Three electrons in a triple well, in one dimension

Three electrons (ħ = m = 1) move in the continuum on the whole line, in the potential v(x) = −5/cosh²(x + 2.5) − 6/cosh²(x) − 5/cosh²(x − 2.5). They have the softened Coulomb repulsion w(r) = 1/√(r² + 0.25). E is the lowest doublet, and E′ the lowest quartet.

Bounds, including those on v and orbital energies, are rounded outwards (lower ones down, upper ones up). Gaps come from the printed numbers.

Cutting the line at ±6 with Neumann conditions can only lower E, and v ≥ −0.019 outside. With one, two or three electrons out there, their repulsion dropped and the rest bounded as below, the energy is at least −8.577 − 0.019 = −8.596, −4.907 − 2 × 0.019 = −4.945 or −3 × 0.019 = −0.057. So a lower bound for |x| < 6 holds on the whole line, up to −8.596.

Inside the cuts, orbitals 1 to 5 have energies of at least −4.907, −3.956, −3.899, −2.769, −1.957. Dropping w gives E ≥ −2 × 4.907 − 3.956 = −13.770.

A preliminary trial state gives E ≤ −11.74. Bazley's inequality w ≥ P[P(w + c)⁻¹P]⁻¹P − c holds for any projection P and shift c > 0. If P keeps the orbital products with energy under the cutoff −11.74 + 3c, all others stay at or above −11.74, and a finite matrix gives the bound. Projected singly, the pairs in the orbitals (1,1,2), even or odd under exchange, would trade means for harmonic means:
pair | number | ⟨w⟩ | 1/⟨1/(w + 0.15)⟩ − 0.15
(1,1) even | 1 | 1.403 | 1.234
(1,2) odd | 1.5 | 0.491 − 0.028 ≈ 0.463 | 0.423
(1,2) even | 0.5 | 0.491 + 0.028 ≈ 0.519 | 0.449
First order is about −13.770 + 1.403 + 1.5 × 0.463 + 0.5 × 0.519 ≈ −11.413. The cutoff −11.29 keeps 14 doublets and gives −11.792. The best trial state's main configurations in the first eight orbitals have these uncertified weights.
orbitals | energy | in that matrix's lowest state | in the best trial state
(1,2,3) | −4.907 − 3.956 − 3.899 = −12.762 | 0.5306 | 0.6125
(1,1,2) | −2 × 4.907 − 3.956 = −13.770 | 0.4503 | 0.3672
(1,1,4) | −2 × 4.907 − 2.769 = −12.583 | 0.0099 | 0.0079
(1,3,4) | −4.907 − 3.899 − 2.769 = −11.575 | 0.0050 | 0.0064
(2,3,3) | −3.956 − 2 × 3.899 = −11.754 | 0.0042 | 0.0030
(2,4,4) | −3.956 − 2 × 2.769 = −9.494 | left out | 0.0008
(1,2,5) | −4.907 − 3.956 − 1.957 = −10.820 | left out | 0.0007
all others | – | under 0.0005 | 0.0015

Rayleigh–Ritz with walls at ±6 gives upper bounds, and gaps are relative to w's effect, 2.02.
c | cutoff | Neumann states | lower | upper | gap | time
0.15 | −11.29 | 14 | −11.792 | −11.737 | 2.7% | 50 ms
0.7 | −9.64 | 35 | −11.761 | −11.742 | 0.94% | 50 ms
1.5 | −7.24 | 112 | −11.7514 | −11.7476 | 0.19% | 70 ms
3 | −2.74 | 422 | −11.74933 | −11.74851 | 0.041% | 0.16 s
5 | 3.26 | 1172 | −11.74888 | −11.74867 | 0.010% | 1.0 s
So −11.74888 ≤ E ≤ −11.74867. Removing electrons in turn (the least spin is lowest, by Lieb–Mattis) leaves two electrons in [−8.57669, −8.57666], costing 3.17198 to 3.17222, then one electron in [−4.90690, −4.90689], costing 3.66976 to 3.66980.

The same method encloses the other state.
state | bound without w (inside the cuts) | main orbitals and weight | lower | upper | minus E
lowest quartet | −12.762 | (1,2,3), 98% | −11.650819 | −11.650806 | [0.097851, 0.098074]

Other repulsions give:
w | E | E′ − E
0.1/√(r² + 0.25) | [−13.53529, −13.53518] | [0.88821, 0.88833]
0.25/√(r² + 0.25) | [−13.19103, −13.19051] | [0.71286, 0.71340]
0.5/√(r² + 0.25) | [−12.6396, −12.6380] | [0.43927, 0.44090]
1.5/√(r² + 0.25) | [−11.14912, −11.14893] | [0.03543, 0.03567]